Bounding an observable with 2-RDM conditions: 8 electrons in 6 orbitals of the molecule [SiH3]C=S with its Si–C bond stretched to 2.25 Å

The molecule CH₄SSi (SMILES [SiH3]C=S), with its Si–C bond stretched from 1.90 to 2.25 Å. Its heavy atoms lie in the xy plane. Bond lengths in Å: C–S 1.62. We keep 8 electrons in 6 localized RHF/6-31G orbitals, and freeze the other 32. Filled in the mean field: 1 = s(S), 2 = σ(Si–C), 3 = πz(C–S), 4 = p(S). Empty: 5 = σ*(Si–C), 6 = πz*(C–S).

H = Σ h_pq E_pq + ½ Σ (pq|rs)(E_pq E_rs − δ_qr E_ps), where E_pq = a_p†a_q + b_p†b_q, and a and b annihilate up and down electrons. Our bounds are for this finite model, defined by these rounded integrals, with h_pq = h_qp, (pq|rs) = (qp|rs) = (rs|pq) and all others zero. Repulsion integrals under 3 were replaced by their mean field. All energies are in millihartree.
h11 = −3206, h22 = −2578, h33 = −2795, h44 = −2813, h55 = −1810, h66 = −2590, h12 = 37, h14 = 17, h15 = 30, h24 = 119, h25 = 369, h36 = 108, h45 = 82
(11|11) = 557, (11|22) = 206, (11|33) = 374, (11|44) = 459, (11|55) = 182, (11|66) = 338, (22|22) = 547, (22|33) = 307, (22|44) = 231, (22|55) = 427, (22|66) = 387, (33|33) = 392, (33|44) = 359, (33|55) = 254, (33|66) = 397, (44|44) = 462, (44|55) = 202, (44|66) = 329, (55|55) = 392, (55|66) = 312, (66|66) = 460
(13|13) = 52, (14|14) = 90, (15|15) = 3, (16|16) = 43, (23|23) = 16, (24|24) = 3, (25|25) = 108, (26|26) = 32, (34|34) = 17, (35|35) = 6, (36|36) = 122, (45|45) = 7, (46|46) = 10, (56|56) = 14
(11|15) = −17, (11|24) = −8, (11|25) = −34, (11|36) = −110, (11|45) = −36, (22|12) = −7, (22|14) = −9, (22|15) = 10, (22|24) = −3, (22|25) = −94, (22|36) = 113, (22|45) = 21, (33|12) = −7, (33|15) = −4, (33|24) = −13, (33|25) = −70, (33|36) = −6, (33|45) = −12, (44|12) = −5, (44|15) = −9, (44|24) = −12, (44|25) = −38, (44|36) = −72, (44|45) = −31, (55|12) = −4, (55|14) = −6, (55|15) = 8, (55|25) = −37, (55|36) = 80, (55|45) = 22, (66|12) = −8, (66|24) = −13, (66|25) = −110, (66|36) = 65, (66|45) = −3
(12|25) = 5, (12|36) = −3, (13|16) = −46, (14|15) = −13, (15|36) = 7, (16|23) = −4, (16|26) = −7, (23|26) = 22, (23|35) = −7, (23|56) = −13, (24|25) = 11, (25|36) = −47, (25|45) = 3, (26|35) = −11, (26|56) = −20, (34|46) = −12, (34|56) = 3, (35|56) = 8, (36|45) = 18

We want two-sided bounds on A = n5 + n6, the number of electrons excited into σ*(Si–C) and πz*(C–S), in the lowest singlet. Which conditions matter for it? The variational 2-RDM (two-electron reduced density matrix) lower bound, or bootstrap, is a semidefinite program. Its unknowns are the one- and two-body moments (expectation values), and it minimizes ⟨H⟩ under conditions that the true state meets. The moments that it finds, the minimizer, need not be those of any state. They can be taken real, and averaged over spin rotations and the changes of orbitals' signs that leave H unchanged. We start with the sum rules ⟨N⟩ = 8, ⟨E_pq N⟩ = 8⟨E_pq⟩ and ⟨S²⟩ = 0, and with ⟨O†O⟩ ≥ 0 for every O that removes two electrons (the P condition), adds two (Q) or moves one (G). To bound A, we minimize ⟨A⟩ or ⟨−A⟩ instead, with the ceiling ⟨H⟩ ≤ −13487.55, which is just above the energy of the trial state. At each step we try further conditions, going on to larger ones, up to a limit, if none gains much. We shortlist them by their results, and from that list keep the cheapest that narrows the range at least half as much as the best. Tables also give the gain in the energy bound.

For orbital 1, say, α1 = a1†a1, β1 = b1†b1, α1′ = 1 − α1, n1 = E11, m1 = 2 − n1, S1 is its spin, and z1, s1 and d1 project on zero, single and double occupation. A configuration lists the number of electrons in each orbital. We compare with a trial state, here the lowest singlet eigenvector, at −13487.560. Its main configurations, with their weights rounded down, are 222200 92.5%, 220202 4.3%, 202220 1.1%, 211211 0.73%, 221201 0.48%, 221111 0.14%. Numbers are computed in floating point unless they are called proved. Proved bounds are rounded outwards. Unproved energies and gains can be off by 1 in their last digit, as we round them so that they add up. Working uses the printed numbers, an expectation value given without working uses the unrounded moments, and a 0 may be a small number rounded.

The trial state has ⟨A⟩ = 0.1452. Adding λA to H, made Hermitian, would change its energy by λ⟨A⟩ − ½χλ² to second order, with χ = 0.919 per hartree. So actual states with a small extra energy g can shift ⟨A⟩ by about √(2χg). P, Q and G bound the energy by −13490.194, which is g = 2.644 below the ceiling, and that suggests a range of ±0.0697. Diagonalizing H + λA for all λ shows that actual singlet states within that g shift it by −0.0611 and +0.0782 at most.

Step 1. The range is 0.0925 to 0.2376, a width of 0.1451. We always look at the end that is further from the trial state's value. Here that is the upper end, the minimizer of ⟨−A⟩. We show a few of the moments, rounded, in units of 10⁻⁴. We mostly pick ones that differ a lot from the trial state's, or that A or a test below depends on.
moment | meaning | trial state | minimizer
m3 | holes in πz(C–S) | 1048 | 1694
n5 | electrons in σ*(Si–C) | 372 | 593
n6 | electrons in πz*(C–S) | 1081 | 1784
z2 | σ(Si–C) empty | 133 | 222
z3 | πz(C–S) empty | 455 | 753
E63 | an electron from πz(C–S) to πz*(C–S) | 753 | 907
E63² | a pair from πz(C–S) to πz*(C–S) | −4111 | −5176
Against the trial state, the minimizer changes the terms of H that move no electrons by +28.56. Among the others, it saves most on moving a pair from πz(C–S) to πz*(C–S) (−12.99), then a pair from σ(Si–C) to σ*(Si–C) (−6.43).
With K = n5 + n6 electrons excited, ⟨K(K − 1)⟩/⟨K⟩ would be 1 for double excitations alone. It is 1.02 in the trial state and 1.25 in the minimizer, whose excitations come in larger bunches.

In the first two steps we search separately for broken equations ⟨[H, E_pq]⟩ = 0, and may reserve a numbered test for one of them, even if other kinds of test promise more. To find the other numbered tests, we scan thousands of simple inequalities at the minimizer, and pick a few that it breaks, favouring short ones with a large estimated gain.

(1) An eigenstate's energy doesn't change to first order when πz*(C–S) is rotated into πz(C–S), so ⟨[H, E36]⟩ = 0. We write out the commutator's largest terms, with the moments as plain numbers, and add the others last.
⟨[H, E36]⟩ = ⟨−482 E63 − 71 E63² + 164 E52 − 65 n6 + 35.5 m3n6 + 204 m2 + 130 d6 + …⟩ = −482(0.0907) − 71(−0.5176) + 164(0.0719) − 65(0.1784) + 35.5(0.3241) + 204(0.0554) + 130(0.0791) + (−31.66) ≈ −5.34, which is impossible.

Erdahl's T2 condition is ⟨O†O + OO†⟩ ≥ 0 for any sum O of products of a creator followed by two annihilators. The three-body terms cancel.
(2) This tests the amplitude for moving two electrons from πz(C–S) and σ*(Si–C) to σ(Si–C) and πz*(C–S) with the T2 operators u = b3†a3a6, v = b3†a2a5 and w = b2†a3a5, writing (u,v) for ⟨u†v + vu†⟩.
(u,u) = ⟨α3β3′α6 + α3′β3α6′⟩ = ⟨α3′ − α3′β3′ − α3′α6 + β3′α6⟩ = 847 − 753 − 846 + 775 = 23
(v,v) = ⟨α2β3′α5 + α2′β3α5′⟩ = ⟨α2′ − α2′β3′ − α2′α5 + β3′α5⟩ = 277 − 110 − 270 + 103 = 0
(w,w) = ⟨β2′α3α5 + β2α3′α5′⟩ = ⟨α3′ − β2′α3′ + β2′α5 − α3′α5⟩ = 847 − 110 + 232 − 81 = 888
(u,v) = ⟨a3†a6†a5a2⟩ = 2
(u,w) = ⟨−a6†b2†b3a5⟩ = −180
(v,w) = ⟨−a3†b3†b2a2⟩ = −77
For O = 4u + 3v + w, (O,O) = 16(23) + 9(0) + 888 + 24(2) + 8(−180) + 6(−77) = −598, which is impossible. The trial state gives 81.

(3) W = S2·S3 − 3 S2·S6 vanishes unless σ(Si–C) has an unpaired electron. If only orbital 3 has one too, W ≥ −¾, and if only 6 has, W ≥ −¾. If both have, W is −½ in the quartet and ½ ± ½√13 in the doublets. So, rounding down, W ≥ −(11/8) s2.
⟨(11/8) s2 + S2·S3 − 3 S2·S6⟩ = (11/8)(109) + (−61) − 3(52) ≈ −67, which is impossible. The trial state gives 39.

T1 is like T2, but for products of three annihilators. T2′ extends T2 by letting each of its two squares add its own single annihilators, on any of the same orbitals, to O. Braces limit O to some orbitals. Three sets in braces give the orbitals for each of O's three factors. Doublet or quartet limits O to that spin. We can ask that a few orbitals have a positive reduced density matrix, with only the electron numbers and spins that the other orbitals can complete. Its higher moments are new unknowns, shared with any other condition on those orbitals. The Brillouin conditions are ⟨[H, E_pq]⟩ = 0, which holds in any eigenstate.
A condition's cost is its number of Lagrange multipliers: one for an equation or inequality, and r(r + 1)/2 for each spin block with r rows, which makes 2034 for P, Q and G.
To search for good orbitals for a type of condition, we estimate the gains of many choices for the end that we look at, solve with up to three of the most promising, and list the best for that end. Other candidates may just take the orbitals of a numbered test. In all we solve with 17 conditions, and list 10.
condition | cost | energy gain | least ⟨A⟩ | greatest ⟨A⟩ | width
(2) alone | 1 | 0.473 | 0.0974 | 0.2296 | 0.1322
(3) alone | 1 | 0.151 | 0.0939 | 0.2357 | 0.1418
(1) alone | 1 | 0.000 | 0.0928 | 0.2372 | 0.1444
(2) with any coefficients | 6 | 0.608 | 0.0986 | 0.2267 | 0.1281
Brillouin conditions | 15 | 0.000 | 0.0931 | 0.2369 | 0.1438
T2 on {2,6} | 39 | 0.074 | 0.0934 | 0.2370 | 0.1436
quartet T1 on {1,2,3,4,5} | 55 | 0.000 | 0.0925 | 0.2376 | 0.1451
T2′ on {3,6}†{2}{5} | 81 | 0.278 | 0.0943 | 0.2306 | 0.1363
density matrix of {2,3,6} | 91 | 0.696 | 0.0981 | 0.2217 | 0.1236
T2 on {2,3,6}†{5}{2,3,5,6} | 276 | 0.852 | 0.1003 | 0.2196 | 0.1193
The Brillouin conditions close 0% of the energy gap, and 1% of the range. We keep (2) alone.

Step 2. We look at the upper end, the minimizer of ⟨−A⟩.
moment | meaning | trial state | minimizer
n5 | electrons in σ*(Si–C) | 372 | 578
n6 | electrons in πz*(C–S) | 1081 | 1718
z2 | σ(Si–C) empty | 133 | 205
m2n5 | holes in σ(Si–C) times electrons in σ*(Si–C) | 602 | 949
E63² | a pair from πz(C–S) to πz*(C–S) | −4111 | −4949
⟨K(K − 1)⟩/⟨K⟩ is 1.23, against 1.02 in the trial state.

(4) This tests the amplitude for moving an electron from πz(C–S) to πz*(C–S) with the T2 operators u = b2†a2a3, v = b2†a2a6 and w = b6†a3a6.
(u,u) = ⟨α2β2′α3 + α2′β2α3′⟩ = ⟨β2′ − α2′β2′ + α2′α3′ − β2′α3′⟩ = 274 − 205 + 54 − 114 = 9
(v,v) = ⟨α2β2′α6 + α2′β2α6′⟩ = ⟨α2′ − α2′β2′ − α2′α6 + β2′α6⟩ = 274 − 205 − 97 + 132 = 104
(w,w) = ⟨α3α6β6′ + α3′α6′β6⟩ = ⟨α6 − α3′α6 + α3′β6 − α6β6⟩ = 859 − 793 + 731 − 758 = 39
(u,v) = ⟨−a6†a3α2′ + a6†a3β2′⟩ = −(−7) + 37 = 44
(u,w) = ⟨a2†b6†b2a6⟩ = −35
(v,w) = ⟨−a2†b6†b2a3⟩ = 44
For O = 2u − v + w, (O,O) = 4(9) + 104 + 39 − 4(44) + 4(−35) − 2(44) = −225, which is impossible. The trial state gives 32.

(5) This tests the amplitude for moving an electron from πz(C–S) to πz*(C–S) with the T1 operators u = b2a5a6, v = a2a5b6 and w = b2a3a5.
(u,u) = ⟨β2α5α6 + β2′α5′α6′⟩ = ⟨β2′ − β2′α5 − β2′α6 + α5α6⟩ = 274 − 220 − 132 + 88 = 10
(v,v) = ⟨α2α5β6 + α2′α5′β6′⟩ = ⟨α2′ − α2′α5 − α2′β6 + α5β6⟩ = 274 − 254 − 132 + 139 = 27
(w,w) = ⟨β2α3α5 + β2′α3′α5′⟩ = ⟨α5 + β2′α3′ − β2′α5 − α3′α5⟩ = 289 + 114 − 220 − 76 = 107
(u,v) = ⟨−a2†b6†b2a6⟩ = 35
(u,w) = ⟨a6†a3β2′ − a6†a3α5⟩ = 37 − (−13) = 50
(v,w) = ⟨a2†b6†b2a3⟩ = −44
For O = 3u − 2v − 2w, (O,O) = 9(10) + 4(27) + 4(107) − 12(35) − 12(50) + 8(−44) = −746, which is impossible. The trial state gives 102.

A triangle inequality says that the probabilities of an occupation pattern on three spin orbitals and of its opposite have a nonnegative sum.
We solve with 13 conditions, and list 8.
condition | cost | energy gain | least ⟨A⟩ | greatest ⟨A⟩ | width
(4) alone | 1 | 0.244 | 0.0992 | 0.2240 | 0.1248
Brillouin conditions | 15 | 0.003 | 0.0978 | 0.2288 | 0.1310
quartet T2 on {2,3,4,5,6}†{2,5}{3,5} | 120 | 0.360 | 0.1013 | 0.2219 | 0.1206
T1 on {2,6}{3,5}{2,3,5,6} | 146 | 0.567 | 0.1032 | 0.2169 | 0.1137
T1 on {2,3,5,6} | 220 | 0.698 | 0.1045 | 0.2125 | 0.1080
density matrices of {2,3,5}, {2,3,6} and {2,5,6} | 273 | 0.757 | 0.1059 | 0.2113 | 0.1054
T2 on {2,3,6} | 423 | 0.294 | 0.1001 | 0.2233 | 0.1232
all triangle inequalities | 440 | 0.017 | 0.0976 | 0.2293 | 0.1317
We keep T1 on {2,6}{3,5}{2,3,5,6}.

Step 3. We look at the upper end, the minimizer of ⟨−A⟩.
moment | meaning | trial state | minimizer
m3 | holes in πz(C–S) | 1048 | 1530
n5 | electrons in σ*(Si–C) | 372 | 525
n6 | electrons in πz*(C–S) | 1081 | 1644
m2n5 | holes in σ(Si–C) times electrons in σ*(Si–C) | 602 | 859
E63² | a pair from πz(C–S) to πz*(C–S) | −4111 | −4869

(6) X = m2 + m4 − n5, or 4 less the electrons in σ(Si–C), p(S) and σ*(Si–C), takes integer values, so X² ≥ X.
⟨X⟩ = ⟨m2 + m4 − n5⟩ = 511 + 109 − 525 = 95
⟨X²⟩ = ⟨m2 + m4 + n5 + 2 z2 + 2 z4 + 2 d5 + 2 m2m4 − 2 m2n5 − 2 m4n5⟩ = 511 + 109 + 525 + 2(180) + 2(7) + 2(185) + 2(79) − 2(859) − 2(132) = 65
⟨½X(X − 1)⟩ = ½(65) − ½(95) = −15, which is impossible. The trial state gives 10.4.

(7) This tests the amplitude for moving an electron from σ(Si–C) to p(S) with the T2 operators u = b3†a2a5, v = b3†a4a5 and w = b2†a3a5.
(u,u) = ⟨α2β3′α5 + α2′β3α5′⟩ = ⟨α2′ − α2′β3′ − α2′α5 + β3′α5⟩ = 255 − 88 − 232 + 73 = 8
(v,v) = ⟨β3′α4α5 + β3α4′α5′⟩ = ⟨α4′ − β3′α4′ + β3′α5 − α4′α5⟩ = 54 − 17 + 73 − 41 = 69
(w,w) = ⟨β2′α3α5 + β2α3′α5′⟩ = ⟨α3′ − β2′α3′ + β2′α5 − α3′α5⟩ = 765 − 88 + 198 − 54 = 821
(u,v) = ⟨−a4†a2 + a4†a2β3′ + a4†a2α5⟩ = −(−30) + 8 + (−13) = 25
(u,w) = ⟨−a3†b3†b2a2⟩ = −74
(v,w) = ⟨−a4†b2†b3a3⟩ = −11
For O = 11u − 3v + w, (O,O) = 121(8) + 9(69) + 821 − 66(25) + 22(−74) − 6(−11) = −802, which is impossible. The trial state gives 451.

We solve with 23 conditions, and list 10. From a long list like this one we also drop some at random, but never the best of all for that end.
condition | cost | energy gain | least ⟨A⟩ | greatest ⟨A⟩ | width
(6) alone | 1 | 0.014 | 0.1032 | 0.2159 | 0.1127
(7) alone | 1 | 0.013 | 0.1033 | 0.2165 | 0.1132
(7) with any coefficients | 6 | 0.013 | 0.1033 | 0.2165 | 0.1132
Brillouin conditions | 15 | 0.006 | 0.1036 | 0.2162 | 0.1126
T2′ on {1,2} | 81 | 0.000 | 0.1032 | 0.2169 | 0.1137
density matrix of {2,4,5} | 91 | 0.163 | 0.1045 | 0.2111 | 0.1066
T1 on {2,4,5,6} | 220 | 0.206 | 0.1048 | 0.2104 | 0.1056
T1 on {2,3,4,5,6} | 875 | 0.718 | 0.1114 | 0.1933 | 0.0819
T1 on {2,5}{1,2,3,4,6}{1,3,4,5,6} | 1411 | 0.804 | 0.1133 | 0.1918 | 0.0785
T2′ on {2,3,4,5,6}†{2,5,6}{2,5,6} | 1660 | 0.753 | 0.1120 | 0.1925 | 0.0805
We keep T1 on {2,3,4,5,6}.

Step 4. We look at the upper end, the minimizer of ⟨−A⟩. The unit is now 10⁻⁵.
moment | meaning | trial state | minimizer
m3 | holes in πz(C–S) | 10481 | 13894
n5 | electrons in σ*(Si–C) | 3718 | 4740
n6 | electrons in πz*(C–S) | 10807 | 14589
z1 | s(S) empty | 64 | 108
E63² | a pair from πz(C–S) to πz*(C–S) | −41113 | −47016

(8) This tests the amplitude for moving an electron from s(S) to σ(Si–C) with the T2 operators u = b1†a1a2, v = b1†a1a5 and w = b5†a1a5.
(u,u) = ⟨α1β1′α2 + α1′β1α2′⟩ = ⟨β1′ − α1′β1′ + α1′α2′ − β1′α2′⟩ = 128 − 108 + 63 − 71 = 12
(v,v) = ⟨α1β1′α5 + α1′β1α5′⟩ = ⟨α1′ − α1′β1′ − α1′α5 + β1′α5⟩ = 128 − 108 − 82 + 75 = 13
(w,w) = ⟨α1α5β5′ + α1′α5′β5⟩ = ⟨α5 − α1′α5 + α1′β5 − α5β5⟩ = 2370 − 82 + 75 − 1610 = 753
(u,v) = ⟨−a5†a2α1′ + a5†a2β1′⟩ = −37 + 29 = −8
(u,w) = ⟨−a2†b5†b1a5⟩ = 79
(v,w) = ⟨b5†b1α1′ − b5†b1α5⟩ = 8 − (−35) = 43
For O = 7u + 5v − w, (O,O) = 49(12) + 25(13) + 753 + 70(−8) − 14(79) − 10(43) = −430, which is impossible. The trial state gives 292.

We solve with 15 conditions, and list 10.
condition | cost | energy gain | least ⟨A⟩ | greatest ⟨A⟩ | width
Brillouin conditions | 15 | 0.018 | 0.1121 | 0.1923 | 0.0802
density matrix of {1,2,5} | 91 | 0.112 | 0.1133 | 0.1901 | 0.0768
T2 on {2,3,4,5}†{6}{2,3,6} | 246 | 0.035 | 0.1117 | 0.1916 | 0.0799
quartet T2 on {2,3,5,6} | 300 | 0.049 | 0.1122 | 0.1915 | 0.0793
doublet T2 on {3,6}†{3,6}{2,4,5} | 300 | 0.070 | 0.1126 | 0.1912 | 0.0786
density matrices of {1,2,5}, {1,2,6}, {1,4,5} and {2,3,6} | 364 | 0.180 | 0.1148 | 0.1880 | 0.0732
density matrices of {2,3,5,6} and {3,4,5,6} | 1014 | 0.697 | 0.1277 | 0.1651 | 0.0374
quartet T2 on {1,2,3,4,5,6}†{1,3,5,6}{2,3,5,6} | 1830 | 0.272 | 0.1166 | 0.1848 | 0.0682
doublet T2 on {2,3,4,5,6}†{2,3,6}{3,5,6} | 2485 | 0.205 | 0.1145 | 0.1860 | 0.0715
all of T1 | 2695 | 0.269 | 0.1165 | 0.1847 | 0.0682
We keep the density matrices of {2,3,5,6} and {3,4,5,6}.

For comparison, we add whole conditions to P, Q and G in place of ours.
condition | cost | energy gap | width | width with the Brillouin conditions too
all of T1 | 2695 | 0.607 | 0.0682 | 0.0675
all of T2′ | 30201 | 0.040 | 0.0191 | 0.0189

For the conditions that we kept, the Lagrange multipliers write A and −A as constants plus terms with nonnegative expectation values (sum-of-squares certificates, too long to print). Rounding them and the trial state, checking in exact arithmetic and rounding the result outwards proves 0.1277 ≤ ⟨A⟩ ≤ 0.1651.